A particle in a convex pentagon

The vertices are A(0, 0), B(2, 0), C(2, 1), D(1, 2) and E(0, 1). Bound the lowest eigenvalue λ of the continuum −∇² with hard walls.

Bounds are rounded outwards (lower ones down, upper ones up), and mean energies are rounded up. Gaps and errors come from the printed bounds.

Each side has a linear function d that vanishes on it, and a point's distance from it is d/|∇d|.

side | function | length | value at (1, 1) | length/distance
AB | d₁ = y | 2 | 1 | 2
BC | d₂ = 2 − x | 1 | 1 | 1
CD | d₃ = 3 − x − y | √2 | 1 | 2
DE | d₄ = x + 1 − y | √2 | 1 | 2
EA | d₅ = x | 1 | 1 | 1

The area is S = 3, the perimeter P = 6.8284, and the last column adds up to Q = 8.0000. As 2d₁ + d₃ + d₄ = 4, the inradius is R ≤ 4/(2 + √2 + √2) ≤ 0.8285. With j = 2.4048255… the first zero of J₀, the classical inequalities for convex regions give:

name | inequality | bound
Hersch | λ ≥ (π/2R)² | 3.594
Makai | λ ≥ (πP/4S)² | 3.195
Faber–Krahn | λ ≥ πj²/S | 6.056
Pólya–Szegő | λ ≤ j²Q/2S | 7.711
Pólya | λ ≤ (πP/2S)² | 12.79

Next, |∇ψ|² = (∂yψ)² + (∂xψ)². The longest chords in these directions are 2×(0, 1) (between D and (1, 0)) and 2×(1, 0) (between E and C). On a chord t×v, the squared derivative along v costs at least π²/t², so λ ≥ π²(1/4 + 1/4) ≥ 4.934.

Barta's bound is the infimum of −∇²φ/φ for a positive φ. With φ = d₁ d₂^0.4 d₃^0.7 d₄^0.7 d₅^0.4 that ratio is

0.24/d₂² + 0.42/d₃² + 0.42/d₄² + 0.24/d₅² + 1.4/(d₁d₃) + 1.4/(d₁d₄) − 0.56/(d₂d₃) + 0.56/(d₂d₄) + 0.32/(d₂d₅) + 0.56/(d₃d₅) − 0.56/(d₄d₅).

Exact Bernstein coefficients on 9 triangles show it to be at least 4.28. At (1, 0.8), where d = (0.8, 1, 1.2, 1.2, 1), it is 4.300. This bound is below Faber–Krahn's.

Crouzeix–Raviart elements prove λ₂ ≥ 15.0, so Temple's bound is mean − variance/(15.0 − mean). The trial states are d₁d₂d₃d₄d₅ times a polynomial. The mean energy and variance below belong to the polynomial that is best for Temple, and Rayleigh's upper bound has its own.

degree | terms | mean | variance | Temple | Rayleigh | gap/Rayleigh | time
0 | 1 | 7.006 | 15.83 | 5.025 | 7.006 | 28% | 5 ms
1 | 3 | 6.731 | 6.71 | 5.919 | 6.722 | 12% | 5 ms
2 | 6 | 6.683 | 6.16 | 5.942 | 6.669 | 11% | 6 ms
4 | 15 | 6.678 | 4.413 | 6.147 | 6.636 | 7.4% | 10 ms
6 | 28 | 6.657 | 3.36 | 6.254 | 6.626 | 5.6% | 20 ms
8 | 45 | 6.645 | 2.60 | 6.333 | 6.6229 | 4.4% | 30 ms

Lehmann–Goerisch with 386 quintic finite-element functions gives 6.620825 ≤ λ ≤ 6.620832. Measured from the latter, Temple's error at degree 8 is about 140 times Rayleigh's. At E, with 135.0°, ψ grows as r^1.33, but these polynomials as r².